Is there a gap in a chain of 3 species with biased exchange?

Each site of an infinite chain has the states |0⟩, |1⟩, |2⟩, and H = Σhᵢ, where hᵢ acts on 2 consecutive sites as P₁ + P₂ + P₃ + (1/4)P₄, with orthogonal projectors on
P₁: |01⟩ − 3|10⟩
P₂: 2|02⟩ − 3|20⟩
P₃: |12⟩ − 2|21⟩
P₄: |22⟩
Bound Δ, the infimum of the positive spectrum over all finite defects and domain walls between zero-energy states.

All bounds are rounded outwards (lower ones down, upper ones up). The percentage after “at least” comes from the printed bounds, and is rounded down.

The moves conserve the counts N(1) and N(2). Up to period 3, the repeating patterns on which no term acts are 0 and 1.

Upper bounds. H maps a finite defect in such patterns only to other shapes and positions of it, and any positive level among these is at least Δ (z is the Bloch phase per step, tried at ±1). A search of hundreds of defects for low levels gave these examples:
- …000 1 000… only hops, in steps of 1. On it 10H = 10 − 3z − 3z⁻¹. At z = 1 this is 2/5.
- …111 2 111… only hops, in steps of 1. On it 5H = 5 − 2z − 2z⁻¹. At z = 1 this is 1/5.
- …000 2 000… only hops, in steps of 1. On it 13H = 13 − 6z − 6z⁻¹. At z = 1 this is 1/13.

On 3 sites, h₁+h₂ splits the strings on which it acts into connected classes:
001 010 100 (and 1 more with this spectrum): [[1,−3,0], [−3,10,−3], [0,−3,9]]/10, eigenvalues 0, 7/10, 13/10
002 020 200: [[4,−6,0], [−6,13,−6], [0,−6,9]]/13, eigenvalues 0, 7/13, 19/13
012 021 102 120 201 210: [[39,−52,−39,0,0,0], [−52,144,0,0,−60,0], [−39,0,157,−60,0,0], [0,0,−60,116,0,−52], [0,−60,0,0,103,−39], [0,0,0,−52,−39,221]]/130, characteristic polynomial x(x − 2)(650x² − 1300x + 497)², eigenvalues 0, 0.515 (×2), 1.49 (×2), 2
022 202 220: [[29,−24,0], [−24,52,−24], [0,−24,49]]/52, characteristic polynomial 2704x³ − 6760x² + 4325x − 557, eigenvalues 0.172, 0.770, 1.56
112 121 211: [[1,−2,0], [−2,5,−2], [0,−2,4]]/5, eigenvalues 0, 3/5, 7/5
122 212 221: [[9,−8,0], [−8,20,−8], [0,−8,21]]/20, characteristic polynomial 400x³ − 1000x² + 661x − 93, eigenvalues 0.192, 0.804, 1.50
222: 1/2

Lower bounds. Let εₘ be the least nonzero level of m consecutive terms with open ends. Terms more than 1 apart commute, so their products are ≥ 0, and ‖h‖ ≤ 1. Squaring the block and adding its translates, as Knabe did, then gives Δ ≥ (mεₘ − 1)/(m − 1), which no length below makes positive. A semidefinite program also finds a γ for which H² − γH splits into positive m-term pieces and positive distant products, so Δ ≥ γ.
m | largest matrix | εₘ ≥ | in the class of | unknowns in the program | γ | seconds
2 | 6 | 0.1717 | 022 | 4 | 0.0769230 | 0.03
3 | 12 | 0.1372 | 0022 | – | not run | 0.01
4 | 30 | 0.1189 | 00022 | – | not run | 0.02
5 | 90 | 0.1081 | 000022 | – | not run | 0.04
6 | 210 | 0.1011 | 0000022 | – | not run | 0.3

A short certificate, checked exactly, is M = {h₁,h₂} + ΣᵢΣ_P aᵢ(P) g(P) Pᵢ ≥ 0, where h = Σg(P) P:
projector | g | a₁, a₂ | g − Σa
P₁ | 1 | 2/3, 10/39 | 1/13
P₂ | 1 | 6/13, 6/13 | 1/13
P₃ | 1 | 1/3, 23/39 | 1/13
P₄ | 1/4 | −1/3, 79/156 | 1/13
The anticommutators have total weight 1 at distance 1, as in H², and farther terms commute and have products ≥ 0. So the translates of M add up to at most H² − (1/13)H, and Δ ≥ 1/13. On each class of connected states on which a term acts, M is
001 010 100 (and 1 more with this spectrum): [[100,−417,351], [−417,1862,−1833], [351,−1833,2340]]/3900, eigenvalues 0, 0.0714, 1.03
002 020 200: [[24,−60,36], [−60,150,−90], [36,−90,54]]/169, eigenvalues 0 (×2), 228/169
012 021 102 120 201 210: eigenvalues 0, 0.0116, 0.0143, 1.48, 1.49, …
022 202 220: [[3427,−3816,1728], [−3816,7200,−5256], [1728,−5256,4724]]/8112, eigenvalues 0.00387, 0.275, 1.61
112 121 211: [[115,−308,156], [−308,837,−442], [156,−442,260]]/975, characteristic polynomial x(24375x² − 30300x + 749), eigenvalues 0, 0.0252, 1.22
122 212 221: eigenvalues 0.0173, 0.273, 1.50
222: 35/208

The certificate meets the last defect's level, so Δ = 1/13 exactly. The level ε₆ exceeds Δ by at least 31%.